Is there a complete gap above band 1 of a tetragonal lattice with space group P4̄?

An atom in the infinite continuum has H = −∇² + V with

V = −0.5 cos z + 0.4 (cos x + cos y) − 0.3 (cos x sin z − cos y sin z) − 0.8 sin x sin y sin z.

The coordinates are the phases bᵢ·r of the cell's reciprocal basis, so ∇² = ∂x² + ∂y² + 0.75∂z², with energies in units of ħ²b₁²/2m. Reciprocal vectors G = (h, j, l) have integer entries, and |G|² = h² + j² + 0.75l². Bound Δ = min E₂(k) − max E₁(k), over the whole Brillouin zone of the primitive cell.

Bounds are rounded outwards (lower ones down, upper ones up), and squared distances are rounded up. Percentages and bounds on Δ come from the printed numbers, unless marked “before rounding” or “by slope”.

Term by term V ≥ −(0.5×1 + 0.4×2 + 0.3×2 + 0.8×1) = −2.7, and subdividing the cell proves V ≥ v = −1.31. Treated as separate oscillators (uncertified), the wells give Δ ≈ 0.33.

well at (in units of π) | per primitive cell | V | curvatures κ | quanta √(2κ) | lowest level
(1, 1, 0) | 1 | −1.30 | 0.375, 0.400, 0.400 | 0.866, 0.894, 0.894 | 0.03
(0.62, 0.77, 0.28) | 4 | −1.23 | 0.153, 0.781, 0.956 | 0.553, 1.25, 1.38 | 0.36

Symmetry and time reversal leave 1/8 of the zone, a polyhedron with corners Γ = (0, 0, 0), Z = (0, 0, 1/2), M = (1/2, 1/2, 0), M′ = (1/2, −1/2, 0), A = (1/2, 1/2, 1/2) and A′ = (1/2, −1/2, 1/2), where |k|² ≤ 11/16. Plane waves up to a cutoff give upper bounds. On the rest H(k) ≥ d(G) = (|G| − |k|max)² − 1.31. If every d exceeds 0.5, subtracting Σ V|G⟩⟨G|V/(d − 0.5) over them (Schur) gives a lower matrix, whose levels below 0.5 are lower bounds at every k. Where a coarse search puts the edges, the two matrices give:

G² up to | waves | least d | E₁ at A | E₂ at X = (1/2, 0, 0)
3 | 29 | (√4 − 0.829)² − 1.31 ≈ 0.1 | ≤ −0.018, no lower bound | ≤ 0.163, no lower bound
5.75 | 81 | (√6.75 − 0.829)² − 1.31 ≈ 1.8 | [−0.067, −0.056] | [0.1390, 0.1416]
9.75 | 147 | (√10 − 0.829)² − 1.31 ≈ 4.1 | [−0.06086, −0.06019] | [0.14058, 0.14077]
14.75 | 277 | (√15.75 − 0.829)² − 1.31 ≈ 8.5 | [−0.060623, −0.060612] | [0.140672, 0.140675]

With 277 waves, the symmetry points and corners show that Δ ≤ 0.141 + 0.061 = 0.202:

k | levels for V = 0 | E₁ | E₂
Γ | 0, 3/4 (×2) | [−0.331, −0.330] | [0.424, 0.425]
Z | 3/16 (×2) | [−0.285, −0.284] | [0.164, 0.165]
X = (1/2, 0, 0) | 1/4 (×2) | [−0.221, −0.220] | [0.140, 0.141]
R = (1/2, 0, 1/2) | 7/16 (×4) | [−0.176, −0.175] | [0.180, 0.181]
M | 1/2 (×4) | [−0.107, −0.106] | [0.232, 0.233]
A | 11/16 (×8) | [−0.061, −0.060] | [0.265, 0.266]

In between, use that H(k) − |k|² is affine in k. Cut the domain into eight cells and freeze the lowest state of each centre. Its energy is at least E₁ and convex in k, so the corners prove E₁ ≤ 0.143:

corners (worst 6 cells) | top Ritz value there
Γ, Z, (1/2, 0, 1/2), A′ | −0.200, −0.235, −0.074, 0.143
Γ, (1/2, 0, 1/4), M′, A′ | −0.183, −0.140, 0.019, 0.126
Γ, M, A, (1/2, 0, 1/4) | −0.183, 0.019, 0.126, −0.140
Γ, (1/2, 0, 1/4), A, (1/2, 0, 1/2) | −0.158, −0.160, 0.117, −0.102
Γ, (1/2, 0, 1/4), (1/2, 0, 1/2), A′ | −0.158, −0.160, −0.102, 0.116
(1/4, 1/4, 1/4), Z, A, (1/2, 0, 1/2) | −0.179, −0.214, 0.094, −0.102

For E₂, cut the domain afresh, and in each cell add to the lower matrix a large multiple of the projector on the centre's lowest state. That has rank one, so the least eigenvalue μ is still at most E₂. For any point c, μ − |k − c|² is concave in k, so its least value at the corners bounds the whole cell. With rounded entries this gives E₂ ≥ 0.007:

corners (worst 6 cells) | μ there | c | squared distance to c | least difference
Γ, Z, A, (1/2, 0, 1/2) | 0.351, 0.146, 0.130, 0.104 | (0.29, 0.22, 0.5) | 0.320, 0.133, 0.123, 0.093 | 0.007
Γ, Z, (1/2, 0, 1/2), A′ | 0.351, 0.147, 0.102, 0.131 | (0.3, −0.22, 0.5) | 0.326, 0.139, 0.089, 0.119 | 0.008
Γ, M, (1/2, 0, 0), (1/2, 0, 1/4) | 0.417, 0.117, 0.109, 0.127 | (0.5, 0.24, 0.08) | 0.313, 0.073, 0.063, 0.080 | 0.044
Γ, (1/2, 0, 0), M′, (1/2, 0, 1/4) | 0.418, 0.108, 0.118, 0.126 | (0.5, −0.24, 0.08) | 0.313, 0.063, 0.073, 0.080 | 0.045
Γ, (1/2, 0, 1/4), M′, A′ | 0.405, 0.125, 0.139, 0.161 | (0.49, −0.27, 0.22) | 0.350, 0.074, 0.090, 0.112 | 0.049
Γ, M, A, (1/2, 0, 1/4) | 0.403, 0.139, 0.161, 0.127 | (0.49, 0.27, 0.22) | 0.350, 0.090, 0.112, 0.074 | 0.049

Conversely, E₁ ≥ −0.060623 at A′ and E₂ ≤ 0.140675 at X = (1/2, 0, 0), so Δ ≤ 0.201298. The slack is the distance to that, as a share of its size. Now bisect the worst cell repeatedly, each half keeping its parent's bound if that is better. Here the corner values and distances aren't rounded. For comparison, the last column uses only that √(E + 1.31) has slope at most 1 in k, with at least as many cells.

cells | max E₁ ≤ | min E₂ ≥ | Δ ≥ | slack | time | Δ ≥, by slope
3 + 3 | 0.201 | −0.183 | −0.384 | 291% | 0.6 s | −2.648
8 + 8 | 0.143 | 0.011 | −0.132 | 166% | 2.6 s | −1.795
40 + 40 | 0.015 | 0.086 | 0.071 | 65% | 13 s | −0.890
200 + 200 | −0.0592 | 0.1390 | 0.1982 | 1.5% | 56 s | −0.353
800 + 800 | −0.060612 | 0.140672 | 0.201284 | 0.0070% | 230 s | −0.084

So 0.201284 ≤ Δ ≤ 0.201298, and the gap is complete. Before rounding, the cutoff's uncertainty in the two levels behind the upper bound makes up nearly all of this interval. Discarding the cells whose bounds rule them out puts the maximum within 0.013 of A′ and the minimum within 0.0094 of X = (1/2, 0, 0), up to symmetry, so the gap is indirect. The oscillator estimate is about 1.6 times the gap.

The same proof at other depths gives:

V scaled by | max E₁ | min E₂ | Δ
0.25 | [0.516, 0.517] | [0.233, 0.234] | [−0.284, −0.282]
0.5 | [0.333, 0.334] | [0.243, 0.244] | [−0.091, −0.089]
0.75 | [0.140, 0.141] | [0.216, 0.219] | [0.075, 0.079]
1 | [−0.060623, −0.060612] | [0.140672, 0.140675] | [0.201284, 0.201298]

The gap opens between 0.5 and 0.75 times this depth.